An off-centre donor in a parabolic dot and a magnetic field

The confinement has ω_x = 0.5, ω_y = 0.5 and ω_z = 0.5, and B = 1 lies along z. In effective atomic units and without spin, H = ½(p + A)² + 0.125x² + 0.125y² + 0.125(z − 1)² − 1/r, with A = (−½y, ½x, 0). Enclose E, the lowest level with L_z = m = 0, in the 3D continuum.

Bounds, including intermediate ones, are rounded outwards (lower ones down, upper ones up). Gaps and percentages come from the printed numbers.

In this sector H = H₀ − 1/r with H₀ = ½p² + 0.25ρ² + 0.125z² − 0.25z + 0.125, where ρ² = x² + y². Its transverse frequency is 0.7071. Its spectrum in the sector starts at E₀ = 0.7071 + 0.5·0.5 ≈ 0.9571.

Dropping the harmonic terms leaves the Coulomb level n = 1, so E ≥ −1/2. By the diamagnetic inequality, 0.37(p + A)² − 1/r ≥ −0.5/0.74. The rest of H is at least 0.413, so E ≥ −0.263. Giving 0.365p² to the attraction puts its level n = 1 at −0.5/0.73. Then H₀ − 0.365p² starts at 0.9571·√0.27 ≥ 0.497. Together, E ≥ −0.188. From above, the trial function e^(−λr) with nℓ = 1s has ⟨H⟩ = 0.5λ² − λ + 0.125 + 0.625/λ², and λ = 1.4 gives E ≤ 0.024.

To prove E ≥ ε, show that H − ε has no negative eigenvalue. For a share t of the kinetic energy, write H − ε = [t(p² + λ²)/2 − 1/r] + W. The bracket is diagonal in the Sturmians, which are Coulomb functions with the common exponent λ and ⟨1/r⟩ = 1. Its entries are tλn − 1, with n = radial nodes + ℓ + 1, so only the first few are negative. If W ≥ 0, then W ≥ WP(PWP)⁻¹PW for any projector P (Aronszajn), and with P on a few Sturmians that leaves a finite matrix. For one function φ, with w = ⟨s, Wφ⟩ on each Sturmian s, the determinant changes sign, so that one negative eigenvalue is lifted, if ⟨φ, Wφ⟩ + Σw²/(tλn − 1) < 0. Sturmians left out of a table have w = 0.

Take t = 0.47, λ = 1.8 and ε = −0.072. Then H₀ − 0.235p² starts at 0.95711·√0.53 ≥ 0.69678. That is at least ε + tλ²/2 = 0.6894, so W ≥ 0. For the single Sturmian φ with nℓ = 1s,
  Wφ = [0.954/r − 1.423 + 0.25ρ² + 0.125z² − 0.25z]φ.
The table has each operator's element between s and φ at λ = 1. By scaling, w is their sum with the weights −1.423/1.8 ≈ −0.79056, 0.25/1.8³ ≈ 0.042867, 0.125/1.8³ ≈ 0.021433 and −0.25/1.8² ≈ −0.077160, plus 0.954 for s = φ.
s (nℓ) | overlap | ρ² | z² | z | w | tλn − 1 | w²/(tλn − 1)
1s | 1 | 2 | 1 | 0 | 0.2706 | −0.154 | −0.4755
2s | −√2/2 | −3√2 | −3√2/2 | 0 | 0.3317 | 0.692 | 0.1590
2p | 0 | 0 | 0 | √2 | −0.1091 | 0.692 | 0.01720
3s | 0 | 2√3 | √3 | 0 | 0.1856 | 1.538 | 0.02240
3p | 0 | 0 | 0 | −√2/2 | 0.05456 | 1.538 | 0.0019
3d | 0 | −√6 | √6 | 0 | −0.05250 | 1.538 | 0.0018
4s | 0 | −1 | −1/2 | 0 | −0.05358 | 2.384 | 0.0012
4d | 0 | 1 | −1 | 0 | 0.02143 | 2.384 | 1.9e-4
The last column and ⟨φ, Wφ⟩ = 0.2706 add up to −0.0012 < 0. That lifts the bracket's only negative entry, so E ≥ −0.072.

A mixture φ = Σ c·s does better, at t = 0.69, λ = 1.3 and ε = −0.06. Then H₀ − 0.345p² starts at 0.95711·√0.31 ≥ 0.53289. That covers ε + tλ²/2 = 0.52305. With ⟨X⟩ for ⟨s, Xφ⟩ at λ = 1.3,
  w = ⟨s, Wφ⟩ = 0.403·n·c − 0.66⟨1⟩ + 0.25⟨ρ²⟩ + 0.125⟨z²⟩ − 0.25⟨z⟩.
s (nℓ) | c | ⟨1⟩ | ⟨ρ²⟩ | ⟨z²⟩ | ⟨z⟩ | w | tλn − 1 | w²/(tλn − 1)
1s | 8 | 5.610 | 5.352 | 2.676 | 0 | 1.194 | −0.103 | −13.84
2s | 1 | −2.813 | −9.077 | −4.538 | 0 | −0.1739 | 0.794 | 0.038
2p | 0 | 0 | 0 | 0 | 4.919 | −1.230 | 0.794 | 1.905
3s | 0 | −0.9421 | 3.695 | 1.847 | 0 | 1.776 | 1.691 | 1.865
3p | 0 | 0 | 0 | 0 | −0.9804 | 0.2451 | 1.691 | 0.036
3d | 0 | 0 | −4.9775 | 4.9775 | 0 | −0.6222 | 1.691 | 0.2289
4s | 0 | 0 | 2.152 | 1.076 | 0 | 0.6725 | 2.588 | 0.1748
4p | 0 | 0 | 0 | 0 | −0.9356 | 0.2339 | 2.588 | 0.021
4d | 0 | 0 | −0.2209 | 0.2209 | 0 | −0.02761 | 2.588 | 2.9e-4
5s | 0 | 0 | −1.4394 | −0.71968 | 0 | −0.4498 | 3.485 | 0.058
5d | 0 | 0 | 1.204 | −1.204 | 0 | 0.1505 | 3.485 | 0.0065
Here Σ cw = 9.378 and the last column sums to −9.507. Their total is negative, so E ≥ −0.06.

Now P takes all Sturmians with n ≤ N. The upper bound is Rayleigh–Ritz's in the same shells, with its own λ, and both are checked in interval arithmetic.
N | functions | λ | t | lower | upper | gap/binding | seconds, given λ
1 | 1 | 1.6 | 0.55 | −0.063 | 0.024 | 0.087 | 0.01
2 | 3 | 2.2 | 0.342 | −0.0540 | −0.026 | 0.028 | 0.02
3 | 6 | 1.7 | 0.502 | −0.0500 | −0.0436 | 0.0064 | 0.01
5 | 15 | 2.5 | 0.2761 | −0.04871 | −0.04833 | 3.8e-4 | 0.02
7 | 28 | 2 | 0.3961 | −0.0485740 | −0.0485553 | 1.9e-5 | 0.02
10 | 55 | 3 | 0.2009 | −0.04856427 | −0.04856394 | 3.3e-7 | 0.04
With E₀ ≈ 0.957106781, the binding energy obeys 1.00567072 ≤ E₀ − E ≤ 1.00567106, and relative gaps use its lower end. The earlier lower bounds fall short of the best upper one by 45% (free atom), 21% (diamagnetic inequality), 14% (shared kinetic energy), 2.3% (one-function projection) and 1.1% (mixture). For a host like GaN (mass 0.22, permittivity 9.5) the energy unit is 66.3 meV, so this level lies about 66.7 meV below E₀ at 126 T.

Perturbation theory from −1/2 adds 0.75 at first order, and −1075/768 (ℓ = 0), −9/64 (ℓ = 1) and −5/96 (ℓ = 2) at second order. Its total, −1.34, is below the best lower bound by 128% of the binding energy.

Keeping only the lowest angular momenta, at N = 7 and the same λ, with t searched afresh:
max ℓ | its weight in ψ at N = 10 (uncertified) | lower | upper
0 | 0.9645 | −0.0521 | −0.015
1 | 0.0309 | −0.04907 | −0.0414
2 | 0.0042 | −0.048598 | −0.04781
3 | 3.0e-4 | −0.048578 | −0.04845
4 | 3.3e-5 | −0.048575 | −0.048544

The best Ritz function's moments (uncertified), with the first trial's in brackets, are ⟨1/r⟩ ≈ 1.31 (1.40), ⟨ρ²⟩ ≈ 0.855 (1.02), ⟨z²⟩ ≈ 0.596 (0.510) and ⟨z⟩ ≈ 0.256 (0).

Varying B:
B | E₀ | binding at least | at most
0.35 | 0.7797 | 0.9302 | 0.9303
0.7 | 0.8603 | 0.9659 | 0.9660
1 | 0.9571 | 1.0056 | 1.0057
1.4 | 1.110 | 1.0630 | 1.0631

The sector's lowest level of H + gz is concave in g, and its slope is the mean ⟨z⟩. So the chords between lower bounds at ±g and E ≤ −0.04856394 enclose that mean.
g | lower at g | lower at −g | mean ≥ | ≤
0.07 | −0.03344258 | −0.06952465 | 0.216 | 0.300
0.007 | −0.04680182 | −0.05038491 | 0.2517 | 0.2602
0.0008 | −0.04835994 | −0.04876942 | 0.2550 | 0.2569